Choosing moments to bound the energy of an acyclic C₁₄H₁₆ non-Kekulé diradical in the Pariser–Parr–Pople model

The molecule is C₁₄H₁₆, with the SMILES [CH2]C([CH2])=CC(C=CC=C)=CC=CC=C. Its 14 carbons, numbered in that order, have one π orbital each, and the 13 bonds are 1–2–3, 4–5–6–7–8–9, 10–11–12–13–14, 2–4 and 5–10. The Hamiltonian is H = −t Σ hᵢⱼ + U Σ nᵢ↑nᵢ↓ + Σ Vᵢⱼ(nᵢ − 1)(nⱼ − 1), where hᵢⱼ = Σσ (c†ᵢσ cⱼσ + h.c.) hops along a bond. Here t = 2.4 eV and U = 8 eV. The geometry is idealized as flat, with bonds of 1.4 Å and 120° angles; 1–2–4–5, 2–4–5–6, 10–5–6–7, 4–5–10–11, 5–6–7–8, 6–7–8–9, 5–10–11–12, 10–11–12–13 and 11–12–13–14 are trans. The last sum has each pair of atoms once. At r Å apart, Vᵢⱼ is the screened form U/(2√(1 + 0.6117r²)) rounded to 0.01 eV, which at the shortest distances gives 2.70 eV at 1.40 Å, 1.87 eV at 2.42 Å and 1.66 eV at 2.80 Å.

E₀ is the lowest energy of this finite lattice model with 14 π electrons. Which of 10 families of constraints raise a lower bound on it most?

Bounds are rounded outwards (lower ones down, upper ones up), and in the table of candidates, shares between 1.5% and 2% are rounded down. Unless stated otherwise, gaps and percentages come from the printed numbers.

The Hückel levels are ±5.119, ±4.157, ±3.981, ±3.194, ±2.072, ±1.022 and 0 (twice) eV, so 14 free electrons leave an open shell, with two in the two orbitals at 0 eV, at a total of −39.09 eV. With the interaction, the best determinant found, with Sᶻ = 1, gives E₀ ≤ −22.299 eV, and a matrix-product state of bond dimension 200 gives E₀ ≤ −24.523 eV. Their difference, 2.224 eV, serves as the correlation energy.

A ground state makes the matrix ⟨A†B⟩ positive semidefinite for A, B in any list of operators, and has ⟨A†(Σnᵢ − 14)⟩ = 0, so the least ⟨H⟩ under these conditions is a lower bound. The first list has 1, cᵢσ, nᵢ, nᵢ↑nᵢ↓, cᵢ↑cᵢ↓, the spins Sᵢ and their adjoints. Averaging over spin rotations and particle–hole conjugation leaves 426 unknown moments, and the bound is −39.093 eV, which up to rounding is no better than dropping the interaction. No state has the optimal moments found. They make atom 8 empty, single and double with probabilities p₀ = 0.000, p₁ = 1.000 and p₂ = 0.000, for which Cauchy–Schwarz limits √(⟨h₇₈⟩² + ⟨h₈₉⟩²) to √(8p₁)(√p₀ + √p₂) = 0.00, yet they have √(0.960² + 1.746²) = 1.99.

At atom 2 the equations of motion are
  [c₂↑, H] = −2.4c₁↑ − 2.4c₃↑ − 2.4c₄↑ + 8n₂↓c₂↑ + φc₂↑,
  [n₂↓c₂↑, H] = 8n₂↓c₂↑ + φn₂↓c₂↑ − 2.4(n₂↓c₁↑ − S⁻₂c₁↓ + c†₁↓c₂↑c₂↓) − 2.4(n₂↓c₃↑ − S⁻₂c₃↓ + c†₃↓c₂↑c₂↓) − 2.4(n₂↓c₄↑ − S⁻₂c₄↓ + c†₄↓c₂↑c₂↓),
where φ = 2.7(n₁ − 1) + 2.7(n₃ − 1) + 2.7(n₄ − 1) + 1.87(n₅ − 1) + … is the potential of the other atoms.
They suggest some of these 10 candidates, each taken together with adjoints, spin-rotated images and i ↔ j:
- Hubbard operators: nᵢ↓cᵢ↑ on the 14 atoms
- bond hops: c†ᵢσ cⱼσ′ on the 13 bonds
- spin-dressed electrons: Sᶻᵢcⱼ↑ + S⁻ᵢcⱼ↓ on the 13 bonds
- pair-dressed holes: c†ⱼ↓cᵢ↑cᵢ↓ on the 13 bonds
- spin twists: Sᵢ×Sⱼ on the 13 bonds
- spin-dressed Hubbard operators: Sᶻᵢ(nⱼ↓ − ½)cⱼ↑ + S⁻ᵢ(nⱼ↑ − ½)cⱼ↓ on the 13 bonds
- distant charge dressings: nᵢcₖ↑ on the 14 pairs i, k two bonds apart
- distant pairs: cᵢσ cₖσ′ on the 14 pairs i, k two bonds apart
- two-site density matrices: ρ ⪰ 0 on the 13 bonds
- three-site density matrices: ρ ⪰ 0 on the 14 connected triples

Each round tries every candidate left. The table gives the share of the remaining gap that it closes, and the best is kept. A row ends when its family is kept. We stop after six rounds. Figures for sets whose bounds aren't printed use unrounded values.

candidate | round 1 | round 2 | round 3 | round 4 | round 5 | round 6
Hubbard operators | 77% | 11% | 34% | 15%
bond hops | 85%
spin-dressed electrons | 0% | 31%
pair-dressed holes | 46% | 2% | 28% | 4% | 6% | 6%
spin twists | 0% | 0% | 3% | 4% | 1.5% | 1%
spin-dressed Hubbard operators | 0% | 0% | 5% | 6% | 10%
distant charge dressings | 0% | 0% | 0.4% | 6% | 8% | 7%
distant pairs | 0% | 0% | 0.3% | 0% | 0% | 0%
two-site density matrices | 32% | 3% | 17% | 0% | 0% | 0%
three-site density matrices | 70% | 27% | 50%

round | added | moments | largest block | seconds for the kept set | E₀ ≥ | gap/correlation energy
1 | bond hops | 880 | 28 | 0.8 | −26.660 | 96%
2 | spin-dressed electrons | 1177 | 40 | 1.2 | −25.999 | 66%
3 | three-site density matrices | 1583 | 40 | 3.2 | −25.258 | 33%
4 | Hubbard operators | 1804 | 54 | 4.4 | −25.146 | 28%
5 | spin-dressed Hubbard operators | 2444 | 80 | 8.2 | −25.085 | 25%
6 | distant charge dressings | 3450 | 108 | 21 | −25.047 | 24%

The spin-dressed electrons work together with the bond hops: they raise the bound by under 0.001 eV in round 1, but by 0.661 eV in round 2. Once the bond hops are in, the gain from Hubbard operators falls from 11.290 eV to 0.227 eV. Leaving one family out of the final set multiplies its gap by 1.74 (bond hops), 1.92 (spin-dressed electrons), 1.55 (three-site density matrices), 1.23 (Hubbard operators), 1.10 (spin-dressed Hubbard operators) and 1.07 (distant charge dressings).

Here are some uncertified moments of the optima found, beside the trial state's. Some spin correlations are left out.

moment | round 1 | round 2 | round 6 | trial state
⟨n₁↑n₁↓⟩ | 0.099 | 0.085 | 0.087 | 0.090
⟨n₂↑n₂↓⟩ | 0.160 | 0.154 | 0.178 | 0.179
⟨n₃↑n₃↓⟩ | 0.100 | 0.086 | 0.088 | 0.091
⟨n₄↑n₄↓⟩ | 0.134 | 0.125 | 0.136 | 0.142
⟨n₅↑n₅↓⟩ | 0.155 | 0.153 | 0.174 | 0.179
⟨h₁₂⟩ | 1.200 | 1.119 | 1.109 | 1.127
⟨h₂₃⟩ | 1.202 | 1.119 | 1.111 | 1.133
⟨h₂₄⟩ | 1.008 | 0.961 | 0.922 | 0.859
⟨h₄₅⟩ | 1.187 | 1.131 | 1.143 | 1.172
⟨h₅₆⟩ | 1.002 | 0.940 | 0.870 | 0.800
⟨S₁·S₂⟩ | – | −0.250 | −0.252 | −0.259
⟨S₂·S₃⟩ | – | −0.249 | −0.252 | −0.260
⟨S₂·S₄⟩ | – | −0.171 | −0.172 | −0.141
⟨S₄·S₅⟩ | – | −0.231 | −0.254 | −0.255

The mean occupations per one-electron orbital, each rounded on its own, are:

level | round 1 | round 2 | round 6 | trial state
−5.119 | 1.980 | 1.942 | 1.948 | 1.947
−4.157 | 1.964 | 1.929 | 1.929 | 1.927
−3.981 | 1.949 | 1.921 | 1.928 | 1.924
−3.194 | 1.938 | 1.917 | 1.909 | 1.897
−2.072 | 1.899 | 1.893 | 1.852 | 1.840
−1.022 | 1.810 | 1.857 | 1.755 | 1.743
0.000 | 1.000 | 1.000 | 1.000 | 1.000
1.022 | 0.190 | 0.143 | 0.245 | 0.257
2.072 | 0.101 | 0.107 | 0.148 | 0.160
3.194 | 0.062 | 0.083 | 0.091 | 0.103
3.981 | 0.051 | 0.079 | 0.072 | 0.076
4.157 | 0.037 | 0.071 | 0.071 | 0.073
5.119 | 0.020 | 0.058 | 0.052 | 0.053

With the multipliers checked in interval arithmetic, the families kept give −25.047 ≤ E₀ ≤ −24.523 eV. For the plain Hubbard model on the same graph, in units of t, here is the bracket with the first list and Hubbard operators, and the share of it that one more family closes.

model | Hubbard, U = 1t | Hubbard, U = 2t | Hubbard, U = 4t
E₀ ≤ | −13.269 | −10.808 | −7.407
E₀ ≥ | −13.645 | −11.606 | −8.732
bond hops | 1% | 8% | 12%
spin-dressed electrons | 60% | 58% | 56%
pair-dressed holes | 10% | 9% | 8%
spin twists | 0% | 0% | 0%
spin-dressed Hubbard operators | 14% | 19% | 29%
distant charge dressings | 17% | 11% | 5%
distant pairs | 0% | 0% | 0%
two-site density matrices | 0% | 0% | 0%
three-site density matrices | 24% | 29% | 37%